Quantum bond vibrations in a C₁₈H₁₄ skeleton with three six-membered rings

In a Su–Schrieffer–Heeger model without Coulomb terms, 18 π electrons in all, each of spin ½, move on 18 carbon atoms, bonded along 1–2–3–4–5–6–7–8–9–4, 3–12–11–10–5, 10–13–14–15–16–17–18–13. The one-electron matrix h has −t on each of the 20 bonds, and each t is the coordinate of its own untruncated oscillator, with the potential (t − 1)²/κ and the quantum ω. In units of an unstrained bond's hopping, κ = 0.8 and ω = 0.1. Enclose the ground energy E, counted from the free oscillators' zero-point energy.

Bounds are rounded outwards (lower ones down, upper ones up), and both terms of a bond's energy are rounded so as to lower it. The tables' gaps come from the printed numbers.

At t = 1, det(x + h) = (x − 1)⁴(x + 1)⁴(x² − 3)(x² − 6)(x⁶ − 7x⁴ + 12x² − 2). The occupied Hückel levels are −2.449, −2.084, −1.732, −1.572, −1.000, −1.000, −1.000, −1.000, −0.432, which give −24.538. A Lewis structure that doubles 1–2, 3–12, 4–9, 5–6, 7–8, 10–11, 13–18, 14–15, 16–17, at t = 1.8, gives E ≤ −9·2.8 = −25.2.

At any geometry the electrons' energy is at least −tr|X|, with X = h − μ, and tr|X| ≤ tr(A + XA⁻¹X)/2 for every matrix A > 0. That is quadratic in the t's, so H lies above a set of softened harmonic oscillators. For μ = 0 and a diagonal A, each atom adds −A/2. A bond gains −ct², with c the mean of 1/A on its two atoms, and its ground energy is −c/(1 − κc) + (ω/2)(√(1 − κc) − 1).
A = 2.3, as in McClelland's bound, gives E ≥ −18·1.15 − 20(0.6667 + 0.0097) = −34.228. Better, take A = 1.7 on the one atom with one bond, 2.2 on the twelve atoms with two bonds and 2.6 on the five atoms with three bonds:
one bond of type 1–2: c = 195/374, 1 − κc = 109/187, energy −0.8945 − 0.0119
eight bonds of type 2–2: c = 5/11, 1 − κc = 7/11, energy −0.7143 − 0.0102
seven bonds of type 2–3: c = 60/143, 1 − κc = 95/143, energy −0.6316 − 0.0093
four bonds of type 3–3: c = 5/13, 1 − κc = 9/13, energy −0.5556 − 0.0084
So E ≥ −(1·1.7 + 12·2.2 + 5·2.6)/2 − 1·0.9064 − 8·0.7245 − 7·0.6409 − 4·0.564 = −33.9947.

From above, relaxing the bonds to t = 1 + κp, with p the bond order, moves the levels to −3.55, −3.11, −2.61, −2.33, −1.63, −1.54, −1.52, −1.46, −0.78, at an elastic cost of 6.283. From the unrounded levels, that determinant gives E ≤ −30.784, and mixing in states with one phonon and one electron–hole pair gives E ≤ −30.849 (50 ms). The unrounded levels' HOMO–LUMO gap goes from 0.863 to 1.554. The tables give upper minus lower bound relative to the upper bound's gain over Hückel, here 6.311. The choice A = |X|, with μ at the Fermi level, makes the inequality exact at one geometry. At the relaxed one its diagonal is 1.63, 2.08, 2.22, 2.29, 2.29, 1.98, 2.03, 2.03, 1.98, 2.21, 1.98, 1.97, 2.30, 1.98, 2.05, 2.01, 2.05, 1.98. The first two rows are worked above, and each later bound is a separate certificate with a full matrix A.
A | E ≥ | gap
a number | −34.228 | 54%
by number of bonds | −33.9947 | 50%
|X| with every t ≈ 1.49 | −31.359 | 8.1%
|X| at the relaxed geometry | −31.058 | 3.3%
optimized (10 ms) | −31.055 | 3.3%

At the relaxed geometry the comparison potential touches the true one and is convex, so for classical nuclei that geometry is the global minimum (to 10⁻⁶ in energy). The optimized A leaves frequencies of 0.62 to 0.83 times ω. Against the determinant it loses 0.271, 0.92% of that in the potential's minimum and 99.08% in zero-point energy, while the phonon admixture gains 0.065. Uncertified:
bonds | Hückel p | relaxed t | mean t in the lower bound
1–2 | 0.89 | 1.75 | 1.74
2–3 | 0.43 | 1.28 | 1.28
3–4 | 0.50 | 1.40 | 1.40
3–12 | 0.65 | 1.55 | 1.54
4–5 | 0.53 | 1.44 | 1.44
4–9, 5–6 | 0.57 | 1.44 | 1.44
5–10 | 0.51 | 1.40 | 1.40
6–7, 8–9 | 0.72 | 1.60 | 1.59
7–8 | 0.61 | 1.46 | 1.46
10–11 | 0.65 | 1.56 | 1.54
10–13 | 0.39 | 1.27 | 1.28
11–12 | 0.64 | 1.48 | 1.49
13–14, 13–18 | 0.61 | 1.50 | 1.49
14–15, 17–18 | 0.68 | 1.54 | 1.54
15–16, 16–17 | 0.66 | 1.53 | 1.52

one change | range of relaxed t | E ≥, relaxed A | E ≥, optimized A | E ≤ | gap
ω = 0.03 | as above | −30.867 | −30.867 | −30.805 | 0.99%
ω = 0.3 | as above | −31.603 | −31.581 | −30.963 | 9.6%
ω = 0.5 | as above | −32.148 | −32.091 | −31.061 | 16%
ω = 1 | as above | −33.512 | −33.306 | −31.259 | 30%
κ = 0.1 | 1.04 to 1.09 | −25.359 | −25.359 | −25.326 | 4.2%
κ = 0.2 | 1.08 to 1.18 | −26.177 | −26.177 | −26.114 | 4.0%
κ = 0.3 | 1.11 to 1.27 | −26.993 | −26.993 | −26.902 | 3.8%
κ = 1.2 | 1.37 to 2.14 | −34.301 | −34.297 | −34.017 | 3.0%
κ = 1.5 | 1.44 to 2.43 | −36.734 | −36.729 | −36.401 | 2.8%